Power iteration with two-sided bounds for the four-state quantum Potts model on a square

The bonds ⟨ij⟩ are 1–2, 1–4, 2–3, 3–4. Each site has one of four colours. A bond with equal colours has energy J, and each change of one site's colour has amplitude −h. Enclose the lowest eigenvalue E₀ for
  (a) J = 3; h = 2
  (b) J = −1; h = 2

Bounds are rounded outwards (lower ones down, upper ones up). Percentages come from the rounded numbers as printed.

(a) No off-diagonal element is positive, so by Perron–Frobenius some ground state is nonnegative and has every symmetry. Up to the site permutations (1 2 3 4) and (1 3), and renaming the colours, the amplitudes (with their weights) are ψ₁ on AAAA (4), ψ₂ on AAAB (48), ψ₃ on AABB (24), ψ₄ on AABC (96), ψ₅ on ABAB (12), ψ₆ on ABAC (48), ψ₇ on ABCD (24). The weight w counts the configurations that share an amplitude. H is symmetric for the squared norm Σ wψ², and ⟨H⟩ = Σ wψ(Hψ)/Σ wψ². On the amplitudes, H acts as
  (Hψ)₁ = 12ψ₁ − 24ψ₂
  (Hψ)₂ = −2ψ₁ + 2ψ₂ − 4ψ₃ − 8ψ₄ − 2ψ₅ − 4ψ₆
  (Hψ)₃ = −8ψ₂ + 6ψ₃ − 16ψ₄
  (Hψ)₄ = −4ψ₂ − 4ψ₃ − 5ψ₄ − 4ψ₆ − 4ψ₇
  (Hψ)₅ = −8ψ₂ − 16ψ₆
  (Hψ)₆ = −4ψ₂ − 8ψ₄ − 4ψ₅ − 4ψ₆ − 4ψ₇
  (Hψ)₇ = −16ψ₄ − 8ψ₆

For any positive ψ, E₀ lies between the least and the greatest ratio Hψ/ψ (Collatz–Wielandt), taken entry by entry. A well-chosen constant minus H amplifies the ground state. Apply 5 − H repeatedly, removing common factors. Each row gives valid bounds, rounded outwards, with the first entry that sets each, and the best are kept:
ψ | Hψ | least ratio | greatest ratio
(1, 1, 1, 1, 1, 1, 1) | (−12, −18, −18, −21, −24, −24, −24) | −24.0000 (ψ₅) | −12.0000 (ψ₁)
(17, 23, 23, 26, 29, 29, 29) | (−348, −462, −462, −546, −648, −648, −648) | −22.3449 (ψ₅) | −20.0869 (ψ₂)
(433, 577, 577, 676, 793, 793, 793) | (−8652, −12186, −11970, −14340, −17304, −17232, −17160) | −21.8210 (ψ₅) | −19.9815 (ψ₁)
The last ψ has ⟨H⟩ = −2596030752/121413856 ≤ −21.3816.

Hence −21.8210 ≤ E₀ ≤ −21.3816, a gap of 2.1% of the trial energy's depth below the best unsymmetrized configuration (at 0). Numerically (uncertified) E₀ ≈ −21.3883, so the lower bound has 98% of the slack.

(b) Now
  (Hψ)₁ = −4ψ₁ − 24ψ₂
  (Hψ)₂ = −2ψ₁ − 6ψ₂ − 4ψ₃ − 8ψ₄ − 2ψ₅ − 4ψ₆
  (Hψ)₃ = −8ψ₂ − 2ψ₃ − 16ψ₄
  (Hψ)₄ = −4ψ₂ − 4ψ₃ − 9ψ₄ − 4ψ₆ − 4ψ₇
  (Hψ)₅ = −8ψ₂ − 16ψ₆
  (Hψ)₆ = −4ψ₂ − 8ψ₄ − 4ψ₅ − 4ψ₆ − 4ψ₇
  (Hψ)₇ = −16ψ₄ − 8ψ₆

Apply −7 − H repeatedly:
ψ | Hψ | least ratio | greatest ratio
(1, 1, 1, 1, 1, 1, 1) | (−28, −26, −26, −25, −24, −24, −24) | −28.0000 (ψ₁) | −24.0000 (ψ₅)
(21, 19, 19, 18, 17, 17, 17) | (−540, −478, −478, −450, −424, −424, −424) | −25.7143 (ψ₁) | −24.9411 (ψ₅)
(393, 345, 345, 324, 305, 305, 305) | (−9852, −8658, −8634, −8116, −7640, −7632, −7624) | −25.0957 (ψ₂) | −24.9967 (ψ₇)
The last ψ has ⟨H⟩ = −678295968/27079392 ≤ −25.0484.

Hence −25.0957 ≤ E₀ ≤ −25.0484, a gap of 0.22% of the trial energy's depth below the best unsymmetrized configuration (at −4). Numerically E₀ ≈ −25.0485, so the lower bound has over 99% of the slack.